Bounds on the magnetization curve of the spin-1/2 Heisenberg antiferromagnet on the stacked star lattice, J = (1/2, 1/4, 1)

Spins 1/2 sit on the infinite stacked star lattice (identical layers directly above each other). Its 3D cell has six sites (A1 to A6), and A6(0,−1,0) is A6 shifted by (0,−1,0) cells. Each cell's 15 bonds form three symmetry classes:
class 1, J₁ = 1/2: A1–A2, A1–A3, A2–A3, A4–A5, A4–A6, A5–A6 (in a layer, making triangles)
class 2, J₂ = 1/4: A1–A6(0,−1,0), A2–A4, A3–A5(−1,0,0) (in a layer, making dimers)
class 3, J₃ = 1: A1–A1(0,0,1), A2–A2(0,0,1), A3–A3(0,0,1), A4–A4(0,0,1), A5–A5(0,0,1), A6–A6(0,0,1) (between layers, making chains)
H = Σ J Sᵢ·Sⱼ − h Σ Sᶻᵢ counts each bond once, with ħ = 1. Bound the ground-state energy per site e at every h ≥ 0, and the field h* at which all spins become polarized.

Decimal bounds and ranges are rounded outwards (lower ends down, upper ends up). Gaps and the trial energy's size come from the rounded bounds.

Let c₁, c₂, c₃ be the mean of ⟨S·S⟩ over each class, and m that of ⟨Sᶻ⟩. Then e = (1/2)c₁ + (1/8)c₂ + c₃ − hm. A piece with total spin T has Tᶻ ≤ T, so any rising line under its levels, plotted against T, is an operator inequality in Tᶻ. Averaged over the piece's symmetry copies, it holds for these means in any state. S₁, S₂, … are a piece's spins as listed, and a sum of spins shares its letter with its quantum number.

The bond A1–A2 has levels −3/4, 1/4 at T = 0, 1, so c₁ ≥ max[−3/4, 2m − 3/4].
The bond A1–A6(0,−1,0) likewise gives c₂ ≥ max[−3/4, 2m − 3/4].
The bond A1–A1(0,0,1) likewise gives c₃ ≥ max[−3/4, 2m − 3/4].
(a) On the triangle {A1, A2, A3}, T = S₁+S₂+S₃ gives S₁·S₂ + S₁·S₃ + S₂·S₃ = (1/2)T(T+1) − 9/8. Its lowest level for each T is −3/4, 3/4 at T = 1/2, 3/2, and Tᶻ averages to 3m. So
  3c₁ ≥ max[−3/4, (9/2)m − 3/2].
(b) On the two-arm star {A1, A1(0,0,1), A1(0,0,−1)}, K = S₂+S₃ and T = S₁+K give S₁·K = (1/2)T(T+1) − (1/2)K(K+1) − 3/8. Its lowest level for each T is −1, 1/2 at T = 1/2, 3/2, and Tᶻ averages to 3m. So
  2c₃ ≥ max[−1, (9/2)m − 7/4].
(c) On the square {A1, A6(0,−1,1), A1(0,0,1), A6(0,−1,0)} (opposite corners first), K = S₁+S₂, L = S₃+S₄ and T = K+L give K·L = (1/2)T(T+1) − (1/2)L(L+1) − (1/2)K(K+1). Its lowest level for each T is −2, −1, 1 at T = 0, 1, 2, and Tᶻ averages to 4m. So
  2c₂ + 2c₃ ≥ max[−2, 4m − 2, 8m − 3].
(d) On the 5-site piece {A1, A1(0,0,1), A1(0,0,−1), A2, A3}, K = S₄+S₅, L = S₂+S₃+K and T = S₁+L give 2S₁·L + S₄·S₅ = T(T+1) − L(L+1) + (1/2)K(K+1) − 3/2. Its lowest level for each T is −11/4, −11/4, 9/4 at T = 1/2, 3/2, 5/2, and Tᶻ averages to 5m. So
  5c₁ + 4c₃ ≥ max[−11/4, 25m − 41/4].

Minimizing e under these, with c₁ ≤ 1/4, c₂ ≤ 1/4, c₃ ≤ 1/4 and |m| ≤ 1/2, gives a broken line:
h | optimal c₁, c₂, c₃ | optimal m | e ≥
0 to 1/4 | −3/20, −1/2, −1/2 | 0 | −51/80
1/4 to 6/5 | −3/20, −1/4, −1/2 | 1/8 | −97/160 − (1/8)h
6/5 to 11/4 | −29/124, −1/4, −49/124 | 11/62 | −539/992 − (11/62)h
11/4 to 3 | −1/8, −1/4, −1/4 | 1/4 | −11/32 − (1/4)h
above 3 | 1/4, 1/4, 1/4 | 1/2 | 13/32 − (1/2)h
As e is concave in h, and its slope is at least −1/2, only the corners need proof, each by a positive combination of the inequalities:
  h = 0: e = (19/40)c₃ + (1/8)(c₂ + c₃) + (1/10)(5c₁ + 4c₃) ≥ −19/80 − 1/8 − 11/40 = −51/80
  h = 1/4: e = (19/40)c₃ + (1/8)(c₂ + c₃ − 2m) + (1/10)(5c₁ + 4c₃) ≥ −19/80 − 1/8 − 11/40 = −51/80
  h = 6/5: e = (19/40)(c₃ − 2m) + (1/8)(c₂ + c₃ − 2m) + (1/10)(5c₁ + 4c₃) ≥ −57/160 − 1/8 − 11/40 = −121/160
  h = 11/4: e = (7/8)(c₃ − 2m) + (1/4)(2c₁ − 3m) + (1/8)(c₂ + c₃ − 2m) ≥ −21/32 − 1/4 − 1/8 = −33/32
  h = 3: e = (1/8)(c₂ − 2m) + (c₃ − 2m) + (1/4)(2c₁ − 3m) ≥ −3/32 − 3/4 − 1/4 = −35/32

Trial states give upper bounds. In the cone state the spins have azimuth 0° at A1, 120° at A2, 240° at A3, 300° at A4, 60° at A5, 180° at A6, advancing by 0°, 0° and 180° per cell along the axes, and one polar angle θ. So e ≤ −(11/32) sin²θ + (13/32) cos²θ − (1/2)h cos θ, which is least at cos θ = (1/3)h, up to 1.
State 1 has all spins up: c₁ = 1/4, c₂ = 1/4, c₃ = 1/4 and m = 1/2, so e ≤ 13/32 − (1/2)h.

The pieces are added one at a time below. Gaps are relative to 0.343, the size of the trial energy at h = 0. The last column is what the inequalities allow once e is at most the trial energy, before that is rounded.
h | e ≥ from bonds | with (a) | with (b) | with (c) | with (d) | e ≤ | gap | m over its saturated value
0 | −1.219 | −0.969 | −0.719 | −0.688 | −0.638 | −0.343 (cone) | 86% | ≤ 0.50
0.5 | −1.219 | −0.969 | −0.750 | −0.719 | −0.669 | −0.364 (cone) | 89% | ≤ 0.59
1 | −1.219 | −0.969 | −0.813 | −0.782 | −0.732 | −0.427 (cone) | 89% | ≤ 0.67
1.5 | −1.219 | −0.969 | −0.875 | −0.844 | −0.810 | −0.531 (cone) | 81% | ≤ 0.75
2 | −1.219 | −0.969 | −0.938 | −0.907 | −0.899 | −0.677 (cone) | 65% | 0.04 to 0.84
2.5 | −1.219 | −1.011 | −1.011 | −0.990 | −0.987 | −0.864 (cone) | 36% | 0.20 to 0.92

Above h = 3 the lower bound equals the polarized state's energy, so h* ≤ 3. The cone is lower than that state up to h = 3. So h* = 3 exactly.